A moment hierarchy for spins 1 and 3/2 on an octagonal bipyramid

Sites 1…8 have spin s = 3/2; sites 9, 10 have spin s = 1. H = Σ J Sᵢ·Sⱼ over 24 bonds:
J = 2 on 1–2, 1–8, 2–3, 3–4, 4–5, 5–6, 6–7, 7–8
J = 1 on 1–9, 1–10, 2–9, 2–10, 3–9, 3–10, 4–9, 4–10, 5–9, 5–10, 6–9, 6–10, 7–9, 7–10, 8–9, 8–10
It has 589,824 states and 32 site symmetries. Enclose its ground-state energy E₀.

Bounds are rounded outwards (lower ones down, upper ones up). Gaps and percentages come from the printed bounds.

Luttinger–Tisza. As a matrix, J + diag(μ) ⪰ 0 for μ = 4 on {1…8} and 2 on {9,10}. Then H + ½Σ μSᵢ² is a sum of squares, and E₀ ≥ −½Σ μ s(s+1) = −½(8×4×3.75 + 2×2×2) ≥ −64.000. With s² instead, unentangled states have ⟨H⟩ ≥ −38.000.

Or split H into solvable pieces and their symmetry images, and add up the minima. S(A) sums the spins on the sites A:
  0.5 S₁·S(2,8) ≥ −0.5×(3/2)×(3 + 1) = −3 [8 images]
  0.25 S(1,2,9)² ≥ 0 [16 images]
Pairs in several pieces get their full J: 4×0.5 = 2 on 1–2; 2×0.5 = 1 on 1–9 (and pairs equivalent by symmetry). Subtract the squares' s(s+1) terms, 8×3.75 + 4×2 = 38. So E₀ ≥ −8×3 − 38 = −62. Luttinger–Tisza's optimum would make 0.5 S₁·S(2,8) ≈ −3.50, below its minimum.

From above, couple spins of sizes a and b to c (a ⊗ b → c), step by step. In a coupled state Sᵢ acts as gᵢS(A) (projection theorem), with g = 1 at first. Joining A to B adds the energy K times the product S(A)·S(B), where K = Σ J gᵢgⱼ over the bonds between them:
  Align S(1,3) to 3: g = 1/2.
  Align S(2,4,8) to 9/2: g = 1/3.
  Align S(5,7) to 3: g = 1/2.
  Align S(9,10) to 2: g = 1/2.
  S(5,7) with S₆, 3 ⊗ 3/2 → 3/2: product (3.75 − 12 − 3.75)/2 = −6, K = 2×2×(1/2) = 2, energy −12; g scales by (12 − 6)/3.75 = 8/5 and −3/5.
  S(2,4,8) with S(9,10), 9/2 ⊗ 2 → 9/2: product (24.75 − 24.75 − 6)/2 = −3, K = 6×1×(1/3)×(1/2) = 1, energy −3; g scales by (24.75 − 3)/24.75 = 29/33 and 4/33.
  S(1,3) with S(5,6,7), 3 ⊗ 3/2 → 9/2: product (24.75 − 12 − 3.75)/2 = 4.5, K = 0, energy 0; g scales by (12 + 4.5)/24.75 = 2/3 and 1/3.
  S(1,3,5,6,7) with S(2,4,8,9,10), 9/2 ⊗ 9/2 → 0: product (0 − 24.75 − 24.75)/2 = −24.75, K = 4×2×(29/99)×(1/3) + 4×1×(2/33)×(1/3) + 2×2×(4/15)×(29/99) + 4×1×(2/33)×(4/15) + 2×1×(−1/5)×(2/33) = 164/135, energy −451/15.
So E₀ ≤ −12 − 3 − 451/15 = −676/15, with S = 0.

Matrix-product states of spin 0 keeping 10, 30, 100 and 124 multiplets (0.9 s) certify E₀ ≤ −48.211, −48.508, −48.512 and −48.512. From below, minimize ⟨H⟩ over moments that obey ⟨O†O⟩ ≥ 0 for O in a growing span of operators, and two commutator conditions that any ground state meets. Quadratics are Sᵢ·Sⱼ, Sᵢ×Sⱼ and the symmetric traceless tensors SᵢᵃSⱼᵇ (also with i = j). Gaps are relative to the best trial energy, −48.512:
  the identity and the 10 spins, which is Luttinger–Tisza with the best μ (6 moments, <0.1 s): E₀ ≥ −64.000, gap 32%
  + quadratics on the 24 bonds (51 moments, <0.1 s): E₀ ≥ −49.758, gap 2.6%
  + quadratics on all 45 pairs (76 moments, <0.1 s): E₀ ≥ −49.022, gap 1.1%
  + ⟨[H, Sᵢ·Sⱼ×Sₖ]⟩ = 0 (76 moments, <0.1 s): E₀ ≥ −49.018, gap 1.0%
  + ⟨[O†, [H, O]]⟩ ≥ 0 (76 moments, 0.3 s): E₀ ≥ −48.823, gap 0.64%
  + Sᵢ(Sⱼ·Sₖ) and Sᵢ·Sⱼ×Sₖ on connected sites (494 moments, 0.9 s): E₀ ≥ −48.576, gap 0.13%
So −4.8576 ≤ E₀/10 ≤ −4.8512. Entanglement gains at least −38 + 48.512 = 10.512, and the enclosure's width, 0.064, is 0.61% of that.

The quadratics gain 14.978 in reaching −49.022. That bound falls to −50.197 (8% of the gain lost) without Sᵢ·Sⱼ, falls to −57.213 (55% of the gain lost) without Sᵢ×Sⱼ and falls to −49.035 (under 1% of the gain lost) without the tensors.

Uncertified mean ⟨Sᵢ·Sⱼ⟩ in the last relaxation (trial state in brackets):
  distance 1: −2.66 (−2.66) on 8 pairs like 1–2, −0.38 (−0.38) on 16 pairs like 1–9
  distance 2: 1.98 (1.99) on 8 pairs like 1–3, −1.68 (−1.71) on 8 pairs like 1–4, 1.73 (1.75) on 4 pairs like 1–5, 1.00 (1.00) on 9–10
The pieces' gap of 28% arises as the trial state's unrounded correlations give 0.5 S₁·S(2,8) ≈ −2.66 against −3 and 0.25 S(1,2,9)² ≈ 0.67 against 0.

With ⟨H⟩ at most the trial energy, quadratics and commutators certify that in any ground state ⟨Sᵢ·Sⱼ⟩, averaged over the 16 pairs like 1–9, is in [−0.43, −0.26], out of [−2.5, 1.5]. Likewise S(S+1) ≤ 1, so the total spin is 0.